The minimal polynomial of the Ising model in a tilted field on a single bond

Each site has a spin ½ with Pauli matrices X, Y, Z, and a string is a product of these. Without writing a matrix, find the lowest eigenvalue E₀ of
  (a) H = −3Z₁Z₂ − 2X₁ − 2X₂ − Z₁ − Z₂
  (b) H = 2Z₁Z₂ − 2X₁ − 2X₂ − Z₁ − Z₂
  (c) H = 2Z₁Z₂ − X₁ − X₂ − Z₁ − Z₂

Bounds are rounded outwards (lower ones down, upper ones up). Percentages come from the rounded numbers as printed, and are rounded up.

(a) In H², only commuting pairs leave cross terms:
  2(−3Z₁Z₂)(−Z₁) = 6Z₂
  2(−3Z₁Z₂)(−Z₂) = 6Z₁
  2(−2X₁)(−2X₂) = 8X₁X₂
  2(−2X₁)(−Z₂) = 4X₁Z₂
  2(−2X₂)(−Z₁) = 4Z₁X₂
  2(−Z₁)(−Z₂) = 2Z₁Z₂
Multiplying on,
  H² = 19 + 6Z₂ + 6Z₁ + 8X₁X₂ + 4X₁Z₂ + 4Z₁X₂ + 2Z₁Z₂
  H³ = −18 − 69Z₁Z₂ − 58X₁ − 58X₂ − 47Z₁ − 47Z₂ − 12X₁Z₂ − 12Z₁X₂ + 24Y₁Y₂
  H⁴ = 533 + 252Z₂ + 252Z₁ + 304X₁X₂ + 152X₁Z₂ + 152Z₁X₂ + 148Z₁Z₂ + 48X₁ + 48X₂

Try H⁴ = a + bH + cH² + dH³. Four of the coefficients require
  X₁X₂: 8c = 304
  Y₁Y₂: 24d = 0
  X₁: −2b − 58d = 48
  constant: a + 19c − 18d = 533
The only solution is a = −189, b = −24, c = 38, d = 0, and it fits every string. No lower degree works, so the eigenvalues are exactly the roots of x⁴ − 38x² + 24x + 189 = (x − 3)(x³ + 3x² − 29x − 63). At x = −6.07 − u, x³ + 3x² − 29x − 63 is −(u³ + 15.21u² + 45.1147u + 0.0838…), which has no zero for u ≥ 0, and at x = −6.06 it has the other sign, about 0.37. The factor x − 3 vanishes at 3. So the lowest root lies between −6.07 and −6.06.

For comparison, take the state (unnormalized, with Z = 1 on ↑):
  4|↑↑⟩ + |↑↓⟩ + |↓↑⟩ + |↓↓⟩ on sites 1 and 2, with ⟨X₁⟩ = ⟨X₂⟩ = 10/19, ⟨Z₁⟩ = ⟨Z₂⟩ = ⟨Z₁Z₂⟩ = 15/19
This gives ⟨H⟩ = −3·(15/19) − 2·(10/19) − 2·(10/19) − 15/19 − 15/19 = −115/19 ≤ −6.0526. So −6.07 ≤ E₀ ≤ −6.06, and that state misses at most 0.29% of E₀.

(b) The cross terms are
  2(2Z₁Z₂)(−Z₁) = −4Z₂
  2(2Z₁Z₂)(−Z₂) = −4Z₁
  2(−2X₁)(−2X₂) = 8X₁X₂
  2(−2X₁)(−Z₂) = 4X₁Z₂
  2(−2X₂)(−Z₁) = 4Z₁X₂
  2(−Z₁)(−Z₂) = 2Z₁Z₂
Multiplying on,
  H² = 14 − 4Z₂ − 4Z₁ + 8X₁X₂ + 4X₁Z₂ + 4Z₁X₂ + 2Z₁Z₂
  H³ = 12 + 36Z₁Z₂ − 48X₁ − 48X₂ − 32Z₁ − 32Z₂ + 8X₁Z₂ + 8Z₁X₂ − 16Y₁Y₂
  H⁴ = 328 − 128Z₂ − 128Z₁ + 224X₁X₂ + 112X₁Z₂ + 112Z₁X₂ + 88Z₁Z₂ − 32X₁ − 32X₂

Try H⁴ = a + bH + cH² + dH³. Four of the coefficients require
  X₁X₂: 8c = 224
  Y₁Y₂: −16d = 0
  X₁: −2b − 48d = −32
  constant: a + 14c + 12d = 328
The only solution is a = −64, b = 16, c = 28, d = 0, which fits every string and gives x⁴ − 28x² − 16x + 64 = (x + 2)(x³ − 2x² − 24x + 32). At x = −4.65 − u, x³ − 2x² − 24x + 32 is −(u³ + 15.95u² + 59.4675u + 0.189…), and at x = −4.64 it is about 0.40. The factor x + 2 vanishes at −2. So the lowest root lies between −4.65 and −4.64.

For comparison, take the state:
  5|↑↑⟩ + 6|↑↓⟩ + 6|↓↑⟩ + 3|↓↓⟩ on sites 1 and 2, with ⟨X₁⟩ = ⟨X₂⟩ = 48/53, ⟨Z₁⟩ = ⟨Z₂⟩ = 8/53, ⟨Z₁Z₂⟩ = −19/53
This gives ⟨H⟩ = 2·(−19/53) − 2·(48/53) − 2·(48/53) − 8/53 − 8/53 = −246/53 ≤ −4.6415. So −4.65 ≤ E₀ ≤ −4.6415, and that state misses at most 0.19% of E₀.

(c) The cross terms are
  2(2Z₁Z₂)(−Z₁) = −4Z₂
  2(2Z₁Z₂)(−Z₂) = −4Z₁
  2(−X₁)(−X₂) = 2X₁X₂
  2(−X₁)(−Z₂) = 2X₁Z₂
  2(−X₂)(−Z₁) = 2Z₁X₂
  2(−Z₁)(−Z₂) = 2Z₁Z₂
Multiplying on,
  H² = 8 − 4Z₂ − 4Z₁ + 2X₁X₂ + 2X₁Z₂ + 2Z₁X₂ + 2Z₁Z₂
  H³ = 12 + 24Z₁Z₂ − 12X₁ − 12X₂ − 20Z₁ − 20Z₂ + 4X₁Z₂ + 4Z₁X₂ − 4Y₁Y₂
  H⁴ = 112 − 80Z₂ − 80Z₁ + 32X₁X₂ + 32X₁Z₂ + 32Z₁X₂ + 64Z₁Z₂ − 16X₁ − 16X₂

Try H⁴ = a + bH + cH² + dH³. Four of the coefficients require
  X₁X₂: 2c = 32
  Y₁Y₂: −4d = 0
  X₁: −b − 12d = −16
  constant: a + 8c + 12d = 112
The only solution is a = −16, b = 16, c = 16, d = 0, which fits every string and gives x⁴ − 16x² − 16x + 16 = (x + 2)(x³ − 2x² − 12x + 8). At x = −2.97 − u, x³ − 2x² − 12x + 8 is −(u³ + 10.91u² + 26.3427u + 0.199…), and at x = −2.96 it is about 0.062. The factor x + 2 vanishes at −2. So the lowest root lies between −2.97 and −2.96.

For comparison, take the state:
  2|↑↑⟩ + 3|↑↓⟩ + 3|↓↑⟩ + |↓↓⟩ on sites 1 and 2, with ⟨X₁⟩ = ⟨X₂⟩ = 18/23, ⟨Z₁⟩ = ⟨Z₂⟩ = 3/23, ⟨Z₁Z₂⟩ = −13/23
This gives ⟨H⟩ = 2·(−13/23) − 18/23 − 18/23 − 3/23 − 3/23 = −68/23 ≤ −2.9565. So −2.97 ≤ E₀ ≤ −2.96, and that state misses at most 0.46% of E₀.